Squares of differential operators for a position-dependent mass

(a) On the line, with p = −i d/dx, let H = 4px²p + p² + (1/2)x⁴ + 3x. Enclose E₀, the infimum of ⟨H⟩.
(b) As in (a), with H = 4px²p + p² + (1/2)x⁴ + 6x.

Bounds are rounded outwards (lower ones down, upper ones up). Gaps and percentages come from the rounded numbers as printed.

(a) H is real, so take ψ real. Products are reduced by parts: ∫fψψ′ = −½∫f′ψ².

The squares
  (1/2)‖x²ψ − ψ′ − ψ‖² = ⟨(1/2)p² + (1/2)x⁴ − x² + x + 1/2⟩
  4‖xψ′‖² = ⟨4px²p⟩
  (1/2)‖ψ′ + (4/3)xψ + (4/3)ψ‖² = ⟨(1/2)p² + (8/9)x² + (16/9)x + 2/9⟩
  (1/9)‖xψ + ψ‖² = ⟨(1/9)x² + (2/9)x + 1/9⟩
add up to ⟨H + 5/6⟩, so E₀ ≥ −5/6 > −0.84.

Mixing xψ′ into the squares does better:
  (1/2)‖x²ψ + (8/3)xψ′ + (1/3)ψ′ + (5/6)ψ‖² = ⟨(32/9)px²p + (8/9)pxp + (1/18)p² + (1/2)x⁴ − (19/6)x² − (1/3)x − 55/72⟩
  (4/9)‖xψ′ − ψ′ − (33/16)xψ − (1/4)ψ‖² = ⟨(4/9)px²p − (8/9)pxp + (4/9)p² + (121/64)x² + (55/24)x − 7/9⟩
  (1/2)‖ψ′ + (3/2)xψ + (2/3)ψ‖² = ⟨(1/2)p² + (9/8)x² + x − 19/36⟩
  (29/192)‖xψ + (4/29)ψ‖² = ⟨(29/192)x² + (1/24)x + 1/348⟩
These add up to ⟨H − 4315/2088⟩, so E₀ ≥ 4315/2088 > 2.06.

The state e^(−(x + 1/2)²/2) has ⟨px²p⟩ = 7/8, ⟨p²⟩ = 1/2, ⟨x⁴⟩ = 25/16 and ⟨x⟩ = −1/2, so E₀ ≤ 7/2 + 1/2 + 25/32 − 3/2 = 105/32 < 3.29.

So 2.06 ≤ E₀ ≤ 3.29, a gap of 38% of the height above the least value of H's Weyl symbol (3.28). Numerically (uncertified) E₀ ≈ 2.704. On the same scale the lower bounds −0.84 and 2.06 miss it by 108% and 20%, and the upper by 18%.

(b) The squares
  (1/2)‖x²ψ − ψ′ − 2ψ‖² = ⟨(1/2)p² + (1/2)x⁴ − 2x² + x + 2⟩
  4‖xψ′‖² = ⟨4px²p⟩
  (1/2)‖ψ′ + 2xψ + (5/2)ψ‖² = ⟨(1/2)p² + 2x² + 5x + 17/8⟩
add up to ⟨H + 33/8⟩, so E₀ ≥ −33/8 > −4.13.

Mixing xψ′ into the squares does better:
  (1/2)‖x²ψ + (13/5)xψ′ + (2/5)ψ′ + (2/5)ψ‖² = ⟨(169/50)px²p + (26/25)pxp + (2/25)p² + (1/2)x⁴ − (7/2)x² − (2/5)x − 11/25⟩
  (31/50)‖xψ′ − (26/31)ψ′ − (65/31)xψ − (36/31)ψ‖² = ⟨(31/50)px²p − (26/25)pxp + (338/775)p² + (169/62)x² + (871/155)x + 361/775⟩
  (15/31)‖ψ′ + (63/50)xψ + (49/75)ψ‖² = ⟨(15/31)p² + (11907/15500)x² + (3087/3875)x − 9373/23250⟩
  (3/500)‖xψ − (4/3)ψ‖² = ⟨(3/500)x² − (2/125)x + 4/375⟩
These add up to ⟨H − 11/30⟩, so E₀ ≥ 11/30 > 0.36.

The state e^(−(x + 1/2)²/2) has ⟨px²p⟩ = 7/8, ⟨p²⟩ = 1/2, ⟨x⁴⟩ = 25/16 and ⟨x⟩ = −1/2, so E₀ ≤ 7/2 + 1/2 + 25/32 − 3 = 57/32 < 1.79.

So 0.36 ≤ E₀ ≤ 1.79, a gap of 27% of the height above the least value of H's Weyl symbol (5.33). Numerically (uncertified) E₀ ≈ 0.842. On the same scale the lower bounds −4.13 and 0.36 miss it by 93% and 9.0%, and the upper by 18%.